Bounds on the magnetization curve of the mixed-spin (1/2, 1) Heisenberg antiferromagnet on the rhombus-decorated CdSO₄ net, J = (1, 1)

Spins 1/2 (A and C sites) and 1 (B sites) sit on the infinite CdSO₄ net with every bond replaced by two paths of two bonds. Its 3D cell has ten sites (A1, A2, B1 to B4, C1 to C4), and B1(−1,0,0) is B1 shifted by (−1,0,0) cells. Each cell's 16 bonds form two symmetry classes:
class 1, J₁ = 1: A1–B1, A1–B1(−1,0,0), A1–B4, A1–B4(1,0,0), A2–B2, A2–B2(0,−1,0), A2–B3, A2–B3(0,−1,0) (making one-dimensional strands)
class 2, J₂ = 1: A1–C1, A1–C2, A1–C3, A1–C4(0,0,1), A2–C1, A2–C2, A2–C3(0,0,−1), A2–C4 (making one-dimensional strands)
H = Σ J Sᵢ·Sⱼ − h Σ Sᶻᵢ counts each bond once, with ħ = 1. Bound the ground-state energy per site e at every h ≥ 0, and the field h* at which all spins become polarized.

Decimal bounds and ranges are rounded outwards (lower ends down, upper ends up). Gaps come from the rounded bounds.

Let c₁, c₂ be the mean of ⟨S·S⟩ over each class, and m that of ⟨Sᶻ⟩, which by site letter is m = (1/5)m(A) + (2/5)m(B) + (2/5)m(C). Then e = (4/5)c₁ + (4/5)c₂ − hm. A piece with total spin T has Tᶻ ≤ T, so any rising line under its levels, plotted against T, is an operator inequality in Tᶻ. Averaged over the piece's symmetry copies, it holds for these means in any state. S₁, S₂, … are a piece's spins as listed, and a sum of spins shares its letter with its quantum number.

The bond A1–B1 has levels −1, 1/2 at T = 1/2, 3/2, so c₁ ≥ max[−1, (3/2)m(A) + (3/2)m(B) − 7/4].
The bond A1–C1 has levels −3/4, 1/4 at T = 0, 1, so c₂ ≥ max[−3/4, m(A) + m(C) − 3/4].
(a) On the eight-arm star {A1, C1, C2, C3, C4(0,0,1), B1, B4, B1(−1,0,0), B4(1,0,0)}, K = S₂+…+S₉ and T = S₁+K give S₁·K = (1/2)T(T+1) − (1/2)K(K+1) − 3/8. Its lowest level for each T is −1, −3/2, −2, −5/2, −3, −7/2, 3 at T = 1/2, 3/2, 5/2, 7/2, 9/2, 11/2, 13/2, and Tᶻ averages to m(A) + 4m(B) + 4m(C). So
  4c₁ + 4c₂ ≥ max[−7/2, (13/2)m(A) + 26m(B) + 26m(C) − 157/4].
(b) On the three-arm star {A1, C1, B1, B4}, K = S₂+S₃+S₄ and T = S₁+K give S₁·K = (1/2)T(T+1) − (1/2)K(K+1) − 3/8. Its lowest level for each T is −3/4, −5/4, −7/4, 5/4 at T = 0, 1, 2, 3, and Tᶻ averages to m(A) + 2m(B) + m(C). So
  2c₁ + c₂ ≥ max[−7/4, 3m(A) + 6m(B) + 3m(C) − 31/4].
(c) On the four-arm star {A1, C1, C2, C3, B1}, K = S₂+S₃+S₄+S₅ and T = S₁+K give S₁·K = (1/2)T(T+1) − (1/2)K(K+1) − 3/8. Its lowest level for each T is −3/4, −5/4, −7/4, 5/4 at T = 0, 1, 2, 3, and Tᶻ averages to m(A) + m(B) + 3m(C). So
  c₁ + 3c₂ ≥ max[−7/4, 3m(A) + 3m(B) + 9m(C) − 31/4].

Minimizing e under these, with c₁ ≤ 1/2, c₂ ≤ 1/4, |m(A)| ≤ 1/2, |m(B)| ≤ 1 and |m(C)| ≤ 1/2, gives a broken line:
h | optimal c₁, c₂ | optimal m(A), m(B), m(C) | e ≥
0 to 78/11 | −1/2, −3/8 | −1/3, 1, 11/24 | −7/10 − (31/60)h
above 78/11 | 1/2, 1/4 | 1/2, 1, 1/2 | 3/5 − (7/10)h
As e is concave in h, and its slope is at least −7/10, only the corners need proof, each by a positive combination of the inequalities:
  h = 0: e = (4/5)(c₁ + c₂) ≥ −7/10
  h = 78/11: e = (6/385)(8c₁ + 8c₂ − 13m(A) − 52m(B) − 52m(C)) + (104/385)(2c₁ + c₂ − 3m(A) − 6m(B) − 3m(C)) + (52/385)(c₁ + 3c₂ − 3m(A) − 3m(B) − 9m(C)) ≥ −471/385 − 806/385 − 403/385 = −48/11

Trial states give upper bounds. In the cone state the spins have azimuth 0° at A1, 0° at A2, 180° at B1, 180° at B2, 180° at B3, 180° at B4, 180° at C1, 180° at C2, 180° at C3, 180° at C4 in every cell, and one polar angle θ. So e ≤ −(3/5) sin²θ + (3/5) cos²θ − (7/10)h cos θ, which is least at cos θ = (7/24)h, up to 1.
State 1 has A1 and A2 down and the rest up: c₁ = −1/2, c₂ = −1/4 and m = 1/2, so e ≤ −3/5 − (1/2)h.
State 2 has all spins up: c₁ = 1/2, c₂ = 1/4 and m = 7/10, so e ≤ 3/5 − (7/10)h.

The pieces are added one at a time below. Gaps are relative to 0.600, the size of the trial energy at h = 0. The last column is what the inequalities allow once e is at most the trial energy, before that is rounded.
h | e ≥ from bonds | with (a) | with (b) | with (c) | e ≤ | gap | m over its saturated value
0 | −1.400 | −0.700 | −0.700 | −0.700 | −0.600 (state 1) | 17% | ≤ 0.76
2 | −2.400 | −1.783 | −1.760 | −1.734 | −1.600 (state 1) | 22% | 0.64 to 0.78
4 | −3.400 | −2.865 | −2.820 | −2.767 | −2.600 (state 1) | 28% | 0.67 to 0.82
6 | −4.400 | −3.948 | −3.880 | −3.800 | −3.600 (state 2) | 33% | 0.69 to 1.00

Above h = 78/11 the lower bound equals the polarized state's energy, so h* ≤ 78/11. The cone is lower than that state up to h = 24/7. Small tilts εu, with u = 6, 6, −1, −1, −1, −1, −1, −1, −1, −1 on A1, A2, B1, B2, B3, B4, C1, C2, C3, C4, do better. As Σ(uᵢ − uⱼ)² is 392 and 392 by class, they change a cell's energy by ε²/2 times hΣSᵢuᵢ² − ΣJSᵢSⱼ(uᵢ − uⱼ)² = 42h − 294, which is negative for h < 7. So 7.000 ≤ h* ≤ 7.091.